Four spinless fermions on a ring with a barrier

Four spinless fermions (ħ = m = 1) move in the continuum on a ring of circumference 16, with −8 ≤ x ≤ 8, in the potential v(x) = 2χ[−0.25, 0.25], where χ is 1 on its interval and 0 elsewhere. They have the softened dipolar repulsion w(r) = 1/(r² + 1)^(3/2) along the chord r = (16/π)|sin(πΔx/16)|. E is the lowest level without flux. What does a flux Φ of half a quantum do?

Bounds, including those on w and one-particle levels, are rounded outwards (lower ones down, upper ones up). Gaps come from the printed numbers.

The lowest one-particle levels are:
Φ | orbital | free wavenumber | energy to first order in v | certified at least
0 | 1 | 0 | 0 + 0.0625 | 0.0158
0 | 2, 3 | ±(1/8)π | 0.0771 + 0.0625 ± 0.0621 | 0.0774, 0.1437
0 | 4, 5 | ±(1/4)π | 0.3084 + 0.0625 ± 0.0609 | 0.3098, 0.4051
0 | 6, 7 | ±(3/8)π | 0.6940 + 0.0625 ± 0.0589 | 0.6972, 0.8069
½ | 1, 2 | ±(1/16)π | 0.0193 + 0.0625 ± 0.0624 | 0.0193, 0.0635
½ | 3, 4 | ±(3/16)π | 0.1735 + 0.0625 ± 0.0616 | 0.1743, 0.2573
½ | 5, 6 | ±(5/16)π | 0.4819 + 0.0625 ± 0.0600 | 0.4841, 0.5881
Dropping w gives E ≥ 0.0158 + 0.0774 + 0.1437 + 0.3098 = 0.5467, and w ≥ w(16/π) ≥ 0.007 for each of six pairs raises that to 0.5887.

A preliminary trial state gives E ≤ 0.75. Bazley's inequality w ≥ P[P(w + c)⁻¹P]⁻¹P − c holds for any projection P and shift c > 0. If P keeps the orbital products with energy under the cutoff 0.75 + 6c, all others stay at or above 0.75, and a finite matrix gives the bound. Projected singly, the pairs in the orbitals (1,2,3,4), even or odd under exchange, would trade means for harmonic means:
pair | number | ⟨w⟩ | 1/⟨1/(w + 0.05)⟩ − 0.05
(1,2) odd | 1 | 0.131 − 0.111 ≈ 0.020 | 0.014
(1,3) odd | 1 | 0.120 − 0.094 ≈ 0.026 | 0.017
(1,4) odd | 1 | 0.129 − 0.087 ≈ 0.042 | 0.025
(2,3) odd | 1 | 0.113 − 0.077 ≈ 0.036 | 0.022
(2,4) odd | 1 | 0.129 − 0.088 ≈ 0.041 | 0.022
(3,4) odd | 1 | 0.132 − 0.093 ≈ 0.039 | 0.021
First order is about 0.5467 + 0.020 + 0.026 + 0.042 + 0.036 + 0.041 + 0.039 ≈ 0.751. The cutoff 1.05 keeps seven states and gives 0.688. The best trial state's main configurations in the first eight orbitals have these uncertified weights.
orbitals | energy | in that matrix's lowest state | in the best trial state
(1,2,3,4) | 0.0158 + 0.0774 + 0.1437 + 0.3098 = 0.5467 | 0.9981 | 0.9842
(1,2,4,5) | 0.0158 + 0.0774 + 0.3098 + 0.4051 = 0.8081 | 0.0017 | 0.0067
(1,3,4,6) | 0.0158 + 0.1437 + 0.3098 + 0.6972 = 1.1665 | left out | 0.0022
(1,2,5,6) | 0.0158 + 0.0774 + 0.4051 + 0.6972 = 1.1955 | left out | 0.0012
(1,3,5,7) | 0.0158 + 0.1437 + 0.4051 + 0.8069 = 1.3715 | left out | 0.0009
(1,4,6,7) | 0.0158 + 0.3098 + 0.6972 + 0.8069 = 1.8297 | left out | 0.0006
(1,2,3,6) | 0.0158 + 0.0774 + 0.1437 + 0.6972 = 0.9341 | 0.0001 | 0.0005
all others | – | 0.0001 | 0.0037

Rayleigh–Ritz gives upper bounds, and gaps are relative to w's effect, 0.192.
c | cutoff | states | lower | upper | gap | time
0.05 | 1.05 | 7 | 0.688 | 0.749 | 32% | 40 ms
0.15 | 1.65 | 28 | 0.718 | 0.744 | 14% | 60 ms
0.3 | 2.55 | 95 | 0.7309 | 0.7404 | 4.9% | 80 ms
0.5 | 3.75 | 241 | 0.7355 | 0.7393 | 2.0% | 0.12 s
1 | 6.75 | 957 | 0.73797 | 0.73873 | 0.40% | 0.77 s
At the fixed cutoff 3.75, c = 0.025 gives 0.7283, c = 0.25 gives 0.7339, c = 0.5 gives 0.7355 and c = 0.55 gives only the omitted states' 3.75 − 6 × 0.55 = 0.45. Altogether 0.73797 ≤ E ≤ 0.73873.

The same method encloses the other state.
state | bound without w | main orbitals and weight | lower | upper | minus E
lowest level at Φ = ½ | 0.5144 | (1,2,3,4), 99% | 0.70796 | 0.70883 | [−0.03077, −0.02914]
The flux lowers the ground state by between 0.02914 and 0.03077.

Other repulsions give:
w | ground state at Φ = 0 | at Φ = ½ | shift
0.1/(r² + 1)^(3/2) | [0.56720, 0.56728] | [0.53506, 0.53516] | [−0.03222, −0.03204]
0.25/(r² + 1)^(3/2) | [0.59692, 0.59721] | [0.56515, 0.56547] | [−0.03206, −0.03145]
0.5/(r² + 1)^(3/2) | [0.64501, 0.64583] | [0.61385, 0.61471] | [−0.03198, −0.03030]
1.5/(r² + 1)^(3/2) | [0.8247, 0.8275] | [0.7959, 0.7987] | [−0.0316, −0.0260]